# Finding the square that refutes an approximate density matrix: one Si–N σ and one π bond and one lone pair of SiN⁻ at 1.85 Å

SiN⁻, with its nuclei 1.85 Å apart along z. We keep 6 electrons in 5 localized RHF/cc-pVDZ orbitals, and freeze the other 16. Filled in the mean field: 1 = σ(Si–N), 2 = s(Si), 3 = π(Si–N). Empty: 4 = π*(Si–N), 5 = σ*(Si–N).

H = Σ h_pq E_pq + ½ Σ (pq|rs) (E_pq E_rs − δ_qr E_ps), where E_pq = a†_p↑ a_q↑ + a†_p↓ a_q↓. It is defined by these rounded integrals, in units of 5 millihartree, with h_pq = h_qp and (pq|rs) = (qp|rs) = (rs|pq). Any others are zero.
h11 = −504, h22 = −342, h33 = −365, h44 = −332, h55 = −325, h12 = −27, h15 = 39, h25 = −32, h34 = 43
(11|11) = 135, (11|22) = 55, (11|33) = 91, (11|44) = 83, (11|55) = 101, (22|22) = 85, (22|33) = 51, (22|44) = 61, (22|55) = 63, (33|33) = 80, (33|44) = 76, (33|55) = 76, (44|44) = 77, (44|55) = 75, (55|55) = 87
(12|12) = 2, (13|13) = 10, (14|14) = 4, (15|15) = 25, (23|23) = 4, (24|24) = 10, (25|25) = 8, (34|34) = 26, (35|35) = 4, (45|45) = 5
(11|12) = 4, (11|15) = −27, (11|25) = 13, (11|34) = −23, (22|12) = −1, (22|15) = 10, (22|25) = −5, (22|34) = 13, (33|12) = 2, (33|15) = −15, (33|25) = 8, (33|34) = −19, (44|12) = 1, (44|15) = −11, (44|25) = 5, (44|34) = −12, (55|12) = 2, (55|15) = −14, (55|25) = 7, (55|34) = −11
(12|15) = 2, (12|25) = 3, (12|34) = 1, (13|14) = −4, (13|23) = 2, (13|24) = 3, (13|45) = 6, (14|23) = 1, (14|35) = 3, (14|45) = −2, (15|25) = −2, (15|34) = 19, (23|24) = 6, (23|35) = 2, (23|45) = 2, (24|35) = 2, (24|45) = 3, (25|34) = −3

Proved bounds are rounded outwards. Means, estimates and other approximate numbers below are rounded one at a time, so a list of them can miss its exact total in the last digit, and one that shows as zero may just be small.

Several common approximations to the lowest energy E of 6 electrons aren't the energy of any state, so they can fall below E. When one does, its one- and two-electron density matrices must give a negative mean to some operator that is really nonnegative. The aim is to find a simple one, a square |A|² = A†A, since the same squares are what a rigorous lower bound would need.

## A trial state

H is small enough to diagonalize numerically, so we use the ground state and its energy to choose a short trial state, allowing up to six configurations and 20 determinants in all. For an upper bound, mix these configurations, where |↑2↓↑↓⟩ means a†_1↑ a†_2↑ a†_2↓ a†_3↓ a†_4↑ a†_5↓ acting on the vacuum, and so on:
φ1 = |22200⟩
φ2 = |22020⟩
φ3 = |↑2↑↓↓⟩ − 2|↑2↓↑↓⟩ + |↑2↓↓↑⟩ + |↓2↑↑↓⟩ − 2|↓2↑↓↑⟩ + |↓2↓↑↑⟩
φ4 = |02202⟩
φ5 = |20220⟩
φ6 = 2|2↑↑↓↓⟩ − |2↑↓↑↓⟩ − |2↑↓↓↑⟩ − |2↓↑↑↓⟩ − |2↓↑↓↑⟩ + 2|2↓↓↑↑⟩
The determinant |22200⟩ has the energy −2·504 − 2·342 − 2·365 + 135 + 85 + 80 + 4·55 + 4·91 + 4·51 − 2·2 − 2·10 − 2·4 = −1366. By the Slater–Condon rules, the lower triangle of ⟨φi|H + 1366|φj⟩ is
φ1: 0
φ2: 26, 71
φ3: 114, 78, 2448
φ4: 25, 0, 78, 282
φ5: 10, 4, 0, 0, 176
φ6: −30, −18, 78, 0, −12, 1980
Take ψ = 200 φ1 − 54 φ2 − 7 φ3 − 15 φ4 − 9 φ5 + 3 φ6. Then ⟨ψ|H + 1366|ψ⟩ = −597846 and ⟨ψ|ψ⟩ = 43918, so E ≤ −1366 − 597846/43918 ≤ −1379.61.

## Three approximations

For each excited configuration φk, let v be its matrix element with φ1, d its diagonal element in the matrix above, and s = ⟨φk|φk⟩. Second-order (Epstein–Nesbet) perturbation theory gives it the amplitude −v/d and lowers the energy by v²/d. Treating the excitations as independent solves each 2 × 2 problem with φ1 exactly, which lowers the energy by √((d/2s)² + v²/s) − d/2s. The coupled electron pair approximation CEPA(0) keeps the couplings between the excitations, and solves Σ_l K_kl t_l = −v_k, with K the excited configurations' block of the matrix above. Each excitation then lowers the energy by −v t. We confine all three methods to these configurations, which we picked from the single and double excitations of φ1 in the ground state.

| configuration | v | d | s | second order | independent | CEPA(0) t | −v t |
| --- | --- | --- | --- | --- | --- | --- | --- |
| φ2 | 26 | 71 | 1 | 9.521 | 8.503 | −0.32253 | 8.386 |
| φ3 | 114 | 2448 | 12 | 5.309 | 5.177 | −0.03419 | 3.898 |
| φ4 | 25 | 282 | 1 | 2.216 | 2.199 | −0.0792 | 1.980 |
| φ5 | 10 | 176 | 1 | 0.568 | 0.566 | −0.0486 | 0.486 |
| φ6 | −30 | 1980 | 12 | 0.455 | 0.453 | 0.01327 | 0.398 |

The energies are about −1384.07 from second-order perturbation theory, −1382.90 from independent excitations and −1381.15 from CEPA(0). Diagonalizing gives E ≈ −1380.72 (computed, not proved), so all three are too low. Consider CEPA(0).

## Its density matrices

The linear equations make ⟨u|H − E₁|u⟩ stationary, for u = φ1 + Σ t φ and E₁ the energy of φ1, and its value is then Σ v t. So the method's energy is Σ w ⟨u|H|u⟩ for these unnormalized vectors u and weights w, with the amplitudes rounded:
u1 = φ1 − 0.323 φ2 − 0.034 φ3 − 0.079 φ4 − 0.049 φ5 + 0.013 φ6, with w = 1
u2 = φ1, with w = −0.128871
The last weight makes Σ w ⟨u|u⟩ = 1. With these rounded amplitudes, taking the means of all one- and two-electron operators by the same rule gives the energy −1381.15 and the occupations (1.974, 1.993, 1.775, 0.229, 0.028), after rounding. Only φ1 has a negative weight. So a square can be negative only if it is smaller on u1 than on φ1, for their lengths.

## The search

Let P_pp = a_p↓ a_p↑ and P_pq = a_q↓ a_p↑ + a_p↓ a_q↑ remove singlet pairs, let R_pq = (√2 a_q↑ a_p↑, a_q↓ a_p↑ + a_q↑ a_p↓, √2 a_q↓ a_p↓) remove a triplet pair, and let S_pq = ½ a_p† σ a_q, with σ the Pauli matrices. Write P12 for P_pq with p = 1 and q = 2, and so on, and sum a vector's square over its components. Squares of the P and R make up the D condition, those of their adjoints the Q condition, and those of the E and S the G condition. In each of the six types P, R, P†, R†, E and S, start from an operator A that annihilates φ1, and an operator B that takes φ1, or another configuration, to the same place as A takes an excited configuration. The mean of |A + cB|² is least at c = −⟨A†B⟩/⟨B†B⟩, where it is ⟨A†A⟩ − ⟨A†B⟩²/⟨B†B⟩. To find such pairs, compute these means for every A that annihilates φ1 and every B of its type that doesn't, apart from the E_pp and S_pp.

Of the 28 pairs with |⟨A†B⟩| > 0.02 and ⟨B†B⟩ > 0.1, the table has the eight with the largest ⟨A†B⟩²/⟨B†B⟩, taking at most two of each type.

| A | B | ⟨A†A⟩ | ⟨A†B⟩ | ⟨B†B⟩ | least mean |
| --- | --- | --- | --- | --- | --- |
| P44 | P33 | 0.1067 | −0.3230 | 0.8798 | −0.0119 |
| P45 | P13 | 0.0208 | −0.2040 | 1.7699 | −0.0027 |
| P13† | P45† | 0.0208 | −0.2040 | 1.7631 | −0.0028 |
| P33† | P44† | 0.1043 | −0.3230 | 0.8774 | −0.0146 |
| E15 | E43 | 0.0333 | −0.2040 | 1.7786 | 0.0099 |
| E34 | E43 | 0.2325 | −0.6460 | 1.7786 | −0.0021 |
| S15 | S51 | 0.0111 | 0.1185 | 1.4700 | 0.0015 |
| S34 | S43 | 0.1585 | 0.4845 | 1.3180 | −0.0196 |

An operator can take part in several excitations, and then it needs a partner for each. So in each type, take up to ten operators from the leading pairs, and try every set of two to four of them that has an A and a B and is connected by means above 0.02 in size. The best set is the one whose matrix of means ⟨X†Y⟩ has the lowest eigenvalue, after a penalty for each extra operator. Of the 68 sets tried, here is the best in each type, unless it has only two operators, with the lower triangle of its matrix of means.

For removing a triplet pair:
R45: 0.0110
R13: 0.2040, 5.2542
R23: −0.1560, 0.0027, 5.3099
Before rounding, its lowest eigenvalue is about −0.0015.

For adding a triplet pair:
R13†: 0.0069
R23†: −0.0053, 0.0041
R45†: 0.2040, −0.1560, 5.2378
Before rounding, its lowest eigenvalue is about −0.0016.

For moving an electron:
E34: 0.2325
E43: −0.6460, 1.7786
E51: −0.2040, 0.0820, 1.9786
Before rounding, its lowest eigenvalue is about −0.0154.

## A negative square

Among the best sets of each type, the most negative eigenvalue is about −0.0173, and comes from moving an electron with a spin matrix. Rounding its eigenvector gives the square
|S34 − 0.36 S43|²
Its matrix elements ⟨u|·|u⟩ in u1 and u2 are about 0.00551 and 0.19440. With their weights these add up to about −0.01954, and exact arithmetic confirms that the sum is negative. In ψ, which is a real state, the same square has the mean 0.01430.

## Result

So it is proved that no state, pure or mixed, has these density matrices: they break the G condition. The lowest eigenvalues of the whole D, Q and G matrices, in these operators, are about −0.0121, −0.0131 and −0.0187. Imposing all three conditions and minimizing gives a lower bound of about −1381.64 (computed, not proved), which is 0.49 below the approximate energy. So these squares rule out the method's density matrices, but this bound doesn't rule out its energy.

# The same method for 6 electrons in 6 orbitals of the molecule N=CNN=S with its N1–C–N3–N4 dihedral at 90°

The molecule CH₃N₃S (SMILES N=CNN=S, with its heavy atoms numbered from the left), turned about its C–N3 bond so that the dihedral N1–C–N3–N4 is 90° (from 0°). Bond lengths in Å: N1–C 1.25; C–N3 1.39; C–H7 1.08. We keep 6 electrons in 6 localized RHF/6-31G* orbitals, and freeze the other 40. Filled in the mean field: 1 = σ(C–N3), 2 = σ(C–H7), 3 = π(N1–C). Empty: 4 = π*(N1–C), 5 = σ*(C–H7), 6 = σ*(C–N3). Only the repulsion integrals that round to at least 30 millihartree in size are kept, and the mean field of the others is included in h.

H = Σ h_pq E_pq + ½ Σ (pq|rs) (E_pq E_rs − δ_qr E_ps), where E_pq = a†_p↑ a_q↑ + a†_p↓ a_q↓. It is defined by these rounded integrals, in units of 10 millihartree, with h_pq = h_qp and (pq|rs) = (qp|rs) = (rs|pq). Any others are zero.
h11 = −333, h22 = −302, h33 = −247, h44 = −227, h55 = −207, h66 = −226, h12 = −12, h15 = −6, h16 = −24, h25 = −34, h26 = −8, h34 = 38, h56 = 1
(11|11) = 80, (11|22) = 40, (11|33) = 36, (11|44) = 41, (11|55) = 41, (11|66) = 70, (22|22) = 72, (22|33) = 38, (22|44) = 42, (22|55) = 65, (22|66) = 44, (33|33) = 51, (33|44) = 51, (33|55) = 37, (33|66) = 40, (44|44) = 55, (44|55) = 42, (44|66) = 44, (55|55) = 64, (55|66) = 44, (66|66) = 68
(16|16) = 16, (24|24) = 3, (25|25) = 16, (34|34) = 15, (56|56) = 3
(11|16) = −6, (11|25) = 9, (11|26) = 4, (11|34) = −10, (22|15) = 3, (22|16) = 8, (22|34) = −11, (33|16) = 7, (33|25) = 8, (33|34) = 4, (33|56) = −3, (44|16) = 8, (44|25) = 9, (55|16) = 8, (55|34) = −10, (66|25) = 11, (66|34) = −10
(16|25) = 4, (16|34) = −3, (25|34) = −4

Several common approximations to the lowest energy E of 6 electrons aren't the energy of any state, so they can fall below E.

## A trial state

H is small enough to diagonalize numerically, so we use the ground state and its energy to choose a short trial state, allowing up to six configurations and 20 determinants in all. For an upper bound, mix these configurations, where |2↑↑↓↓0⟩ means a†_1↑ a†_1↓ a†_2↑ a†_3↑ a†_4↓ a†_5↓ acting on the vacuum, and so on:
φ1 = |222000⟩
φ2 = |220200⟩
φ3 = |202020⟩
φ4 = |022002⟩
φ5 = |2↑↑↓↓0⟩ − |2↑↓↑↓0⟩ − |2↓↑↓↑0⟩ + |2↓↓↑↑0⟩
φ6 = |↑↑20↓↓⟩ − |↑↓20↑↓⟩ − |↓↑20↓↑⟩ + |↓↓20↑↑⟩
The determinant |222000⟩ has the energy −2·333 − 2·302 − 2·247 + 80 + 72 + 51 + 4·40 + 4·36 + 4·38 = −1105. By the Slater–Condon rules, the lower triangle of ⟨φi|H + 1105|φj⟩ is
φ1: 0
φ2: 15, 74
φ3: 16, 0, 182
φ4: 16, 0, 0, 234
φ5: −16, −16, −16, 0, 626
φ6: 16, 0, 16, 16, −24, 922
Take ψ = 200 φ1 − 37 φ2 − 17 φ3 − 13 φ4 + 4 φ5 − 3 φ6. Then ⟨ψ|H + 1105|ψ⟩ = −236668 and ⟨ψ|ψ⟩ = 41927, so E ≤ −1105 − 236668/41927 ≤ −1110.64.

## Three approximations

| configuration | v | d | s | second order | independent | CEPA(0) t | −v t |
| --- | --- | --- | --- | --- | --- | --- | --- |
| φ2 | 15 | 74 | 1 | 3.04054 | 2.92493 | −0.198864 | 2.98296 |
| φ3 | 16 | 182 | 1 | 1.40659 | 1.39589 | −0.085099 | 1.36158 |
| φ4 | 16 | 234 | 1 | 1.09402 | 1.08895 | −0.067402 | 1.07843 |
| φ5 | −16 | 626 | 4 | 0.40895 | 0.40788 | 0.017755 | 0.28408 |
| φ6 | 16 | 922 | 4 | 0.27766 | 0.27732 | −0.014245 | 0.22792 |

The energies are about −1111.23 from second-order perturbation theory, −1111.09 from independent excitations and −1110.93 from CEPA(0). Diagonalizing gives E ≈ −1110.99 (computed, not proved), so two of them are too low. Consider independent excitations.

## Its density matrices

For u = φ1 + t φk, and E₁ the energy of φ1, ⟨u|H − E₁|u⟩ is 2tv + t²d. Dividing by ⟨u|u⟩ and minimizing solves the 2 × 2 problem. So the method's energy is Σ w ⟨u|H|u⟩ for these unnormalized vectors u and weights w, with the amplitudes rounded:
u1 = φ1 − 0.195 φ2, with w = 1/1.038025
u2 = φ1 − 0.087 φ3, with w = 1/1.007569
u3 = φ1 − 0.068 φ4, with w = 1/1.004624
u4 = φ1 + 0.025 φ5, with w = 1/1.0025
u5 = φ1 − 0.017 φ6, with w = 1/1.001156
u6 = φ1, with w = −4
With these rounded amplitudes, taking the means of all one- and two-electron operators by the same rule gives the energy −1111.09 and the occupations (1.990, 1.981, 1.924, 0.076, 0.019, 0.010), after rounding. Only φ1 has a negative weight. So a square can be negative only if it is smaller on the other vectors, taken together, than on φ1, for their lengths.

## The search

Of the 32 pairs with |⟨A†B⟩| > 0.02 and ⟨B†B⟩ > 0.1, the table has the eight with the largest ⟨A†B⟩²/⟨B†B⟩, taking at most two of each type.

| A | B | ⟨A†A⟩ | ⟨A†B⟩ | ⟨B†B⟩ | least mean |
| --- | --- | --- | --- | --- | --- |
| P44 | P33 | 0.0366 | −0.1879 | 0.9609 | −0.0001 |
| P55 | P22 | 0.0075 | −0.0863 | 0.9888 | 0.0000 |
| P22† | P55† | 0.0075 | −0.0863 | 0.9888 | 0.0000 |
| P33† | P44† | 0.0366 | −0.1879 | 0.9609 | −0.0001 |
| E25 | E52 | 0.0223 | −0.1727 | 1.9850 | 0.0073 |
| E34 | E43 | 0.0783 | −0.3757 | 1.9267 | 0.0050 |
| S25 | S52 | 0.0113 | 0.1295 | 1.4833 | 0.0000 |
| S34 | S43 | 0.05495 | 0.28179 | 1.44131 | −0.0001 |

Of the 48 sets tried, here is the best in each type, unless it has only two operators, with the lower triangle of its matrix of means.

For moving an electron:
E25: 0.0223
E34: 0.0000, 0.0783
E43: 0.0998, −0.3757, 1.9267
E52: −0.1727, 0.0998, 0.0000, 1.9850
Before rounding, its lowest eigenvalue is about −0.0261.

## A negative square

Among the best sets of each type, the most negative eigenvalue is about −0.0261, and comes from moving an electron. Rounding its eigenvector gives the square
|−0.98 E25 + E34 + 0.24 E43 − 0.13 E52|²
Its matrix elements ⟨u|·|u⟩ in u1, u2, u3, u4, u5 and u6 are about 0.039135, 0.120075, 0.149689, 0.086135, 0.151393 and 0.149000. With their weights these add up to about −0.05299, and exact arithmetic confirms that the sum is negative. In ψ, which is a real state, the same square has the mean 0.00635.

## Result

So it is proved that no state, pure or mixed, has these density matrices: they break the G condition. The lowest eigenvalues of the whole D, Q and G matrices, in these operators, are about −0.0002, −0.0002 and −0.0302. Imposing all three conditions and minimizing gives a lower bound of about −1111.19 (computed, not proved), which is 0.10 below the approximate energy. So these squares rule out the method's density matrices, but this bound doesn't rule out its energy.

# The same method for 6 electrons in 6 orbitals of the molecule N=CNN=S with its N1–C–N3–N4 dihedral at 180°

The molecule CH₃N₃S (SMILES N=CNN=S, with its heavy atoms numbered from the left), turned about its C–N3 bond so that the dihedral N1–C–N3–N4 is 180° (from 0°). Bond lengths in Å: N1–C 1.25; C–N3 1.39; C–H7 1.08. We keep 6 electrons in 6 localized RHF/6-31G* orbitals, and freeze the other 40. Filled in the mean field: 1 = σ(C–N3), 2 = σ(C–H7), 3 = π(N1–C). Empty: 4 = π*(N1–C), 5 = σ*(C–H7), 6 = σ*(C–N3). Only the repulsion integrals that round to at least 30 millihartree in size are kept, and the mean field of the others is included in h.

H = Σ h_pq E_pq + ½ Σ (pq|rs) (E_pq E_rs − δ_qr E_ps), where E_pq = a†_p↑ a_q↑ + a†_p↓ a_q↓. It is defined by these rounded integrals, in units of 10 millihartree, with h_pq = h_qp and (pq|rs) = (qp|rs) = (rs|pq). Any others are zero.
h11 = −331, h22 = −301, h33 = −242, h44 = −227, h55 = −205, h66 = −224, h12 = −12, h15 = −6, h16 = −23, h25 = −33, h26 = −8, h34 = 34, h56 = 2
(11|11) = 80, (11|22) = 40, (11|33) = 35, (11|44) = 43, (11|55) = 40, (11|66) = 70, (22|22) = 72, (22|33) = 36, (22|44) = 43, (22|55) = 65, (22|66) = 44, (33|33) = 52, (33|44) = 49, (33|55) = 36, (33|66) = 38, (44|44) = 52, (44|55) = 42, (44|66) = 46, (55|55) = 65, (55|66) = 44, (66|66) = 68
(16|16) = 16, (24|24) = 3, (25|25) = 16, (34|34) = 14, (46|46) = 3, (56|56) = 3
(11|16) = −6, (11|25) = 9, (11|26) = 4, (11|34) = −10, (22|15) = 3, (22|16) = 8, (22|34) = −10, (33|16) = 6, (33|25) = 7, (33|34) = 5, (33|56) = −3, (44|16) = 7, (44|25) = 10, (55|15) = 2, (55|16) = 8, (55|34) = −9, (66|25) = 11, (66|34) = −10
(16|25) = 4, (16|34) = −3, (25|34) = −4

Several common approximations to the lowest energy E of 6 electrons aren't the energy of any state, so they can fall below E.

## A trial state

H is small enough to diagonalize numerically, so we use the ground state and its energy to choose a short trial state, allowing up to six configurations and 20 determinants in all. For an upper bound, mix these configurations, where |2↑↑↓↓0⟩ means a†_1↑ a†_1↓ a†_2↑ a†_3↑ a†_4↓ a†_5↓ acting on the vacuum, and so on:
φ1 = |222000⟩
φ2 = |220200⟩
φ3 = |202020⟩
φ4 = |022002⟩
φ5 = |2↑↑↓↓0⟩ − |2↑↓↑↓0⟩ − |2↓↑↓↑0⟩ + |2↓↓↑↑0⟩
φ6 = |↑↑20↓↓⟩ − |↑↓20↑↓⟩ − |↓↑20↓↑⟩ + |↓↓20↑↑⟩
The determinant |222000⟩ has the energy −2·331 − 2·301 − 2·242 + 80 + 72 + 52 + 4·40 + 4·35 + 4·36 = −1100. By the Slater–Condon rules, the lower triangle of ⟨φi|H + 1100|φj⟩ is
φ1: 0
φ2: 14, 84
φ3: 16, 0, 185
φ4: 16, 0, 0, 230
φ5: −16, −16, −16, 0, 634
φ6: 16, 0, 16, 16, −24, 922
Take ψ = 200 φ1 − 31 φ2 − 16 φ3 − 13 φ4 + 4 φ5 − 3 φ6. Then ⟨ψ|H + 1100|ψ⟩ = −209228 and ⟨ψ|ψ⟩ = 41486, so E ≤ −1100 − 209228/41486 ≤ −1105.04.

## Three approximations

| configuration | v | d | s | second order | independent | CEPA(0) t | −v t |
| --- | --- | --- | --- | --- | --- | --- | --- |
| φ2 | 14 | 84 | 1 | 2.333 | 2.272 | −0.16315 | 2.284 |
| φ3 | 16 | 185 | 1 | 1.384 | 1.374 | −0.0837 | 1.339 |
| φ4 | 16 | 230 | 1 | 1.113 | 1.108 | −0.06858 | 1.097 |
| φ5 | −16 | 634 | 4 | 0.404 | 0.403 | 0.0185 | 0.296 |
| φ6 | 16 | 922 | 4 | 0.278 | 0.277 | −0.01423 | 0.228 |

The energies are about −1105.51 from second-order perturbation theory, −1105.43 from independent excitations and −1105.24 from CEPA(0). Diagonalizing gives E ≈ −1105.38 (computed, not proved), so two of them are too low. Consider independent excitations.

## Its density matrices

For u = φ1 + t φk, and E₁ the energy of φ1, ⟨u|H − E₁|u⟩ is 2tv + t²d. Dividing by ⟨u|u⟩ and minimizing solves the 2 × 2 problem. So the method's energy is Σ w ⟨u|H|u⟩ for these unnormalized vectors u and weights w, with the amplitudes rounded:
u1 = φ1 − 0.162 φ2, with w = 1/1.026244
u2 = φ1 − 0.086 φ3, with w = 1/1.007396
u3 = φ1 − 0.069 φ4, with w = 1/1.004761
u4 = φ1 + 0.025 φ5, with w = 1/1.0025
u5 = φ1 − 0.017 φ6, with w = 1/1.001156
u6 = φ1, with w = −4
With these rounded amplitudes, taking the means of all one- and two-electron operators by the same rule gives the energy −1105.43 and the occupations (1.989, 1.982, 1.946, 0.054, 0.018, 0.011), after rounding. Only φ1 has a negative weight. So a square can be negative only if it is smaller on the other vectors, taken together, than on φ1, for their lengths.

## The search

Of the 32 pairs with |⟨A†B⟩| > 0.02 and ⟨B†B⟩ > 0.1, the table has the eight with the largest ⟨A†B⟩²/⟨B†B⟩, taking at most two of each type.

| A | B | ⟨A†A⟩ | ⟨A†B⟩ | ⟨B†B⟩ | least mean |
| --- | --- | --- | --- | --- | --- |
| P44 | P33 | 0.0256 | −0.1579 | 0.9719 | −0.0001 |
| P55 | P22 | 0.00734 | −0.08537 | 0.98901 | 0.0000 |
| P22† | P55† | 0.00734 | −0.08537 | 0.98901 | 0.0000 |
| P33† | P44† | 0.0256 | −0.1579 | 0.9719 | −0.0001 |
| E25 | E52 | 0.0220 | −0.1707 | 1.9853 | 0.0073 |
| E34 | E43 | 0.0561 | −0.3157 | 1.9489 | 0.0050 |
| S25 | S52 | 0.01101 | 0.12805 | 1.48351 | 0.0000 |
| S34 | S43 | 0.0384 | 0.2368 | 1.4579 | −0.0001 |

Of the 48 sets tried, here is the best in each type, unless it has only two operators, with the lower triangle of its matrix of means.

For moving an electron:
E25: 0.0220
E34: 0.0000, 0.0561
E43: 0.0998, −0.3157, 1.9489
E52: −0.1707, 0.0998, 0.0000, 1.9853
Before rounding, its lowest eigenvalue is about −0.0229.

## A negative square

Among the best sets of each type, the most negative eigenvalue is about −0.0229, and comes from moving an electron. Rounding its eigenvector gives the square
|−0.96 E25 + E34 + 0.21 E43 − 0.13 E52|²
Its matrix elements ⟨u|·|u⟩ in u1, u2, u3, u4, u5 and u6 are about 0.039295, 0.093353, 0.122581, 0.065593, 0.124272 and 0.122000. With their weights these add up to about −0.04548, and exact arithmetic confirms that the sum is negative. In ψ, which is a real state, the same square has the mean 0.00557.

## Result

So it is proved that no state, pure or mixed, has these density matrices: they break the G condition. The lowest eigenvalues of the whole D, Q and G matrices, in these operators, are about −0.0001, −0.0001 and −0.0274. Imposing all three conditions and minimizing gives a lower bound of about −1105.60 (computed, not proved), which is 0.17 below the approximate energy. So these squares rule out the method's density matrices, but this bound doesn't rule out its energy.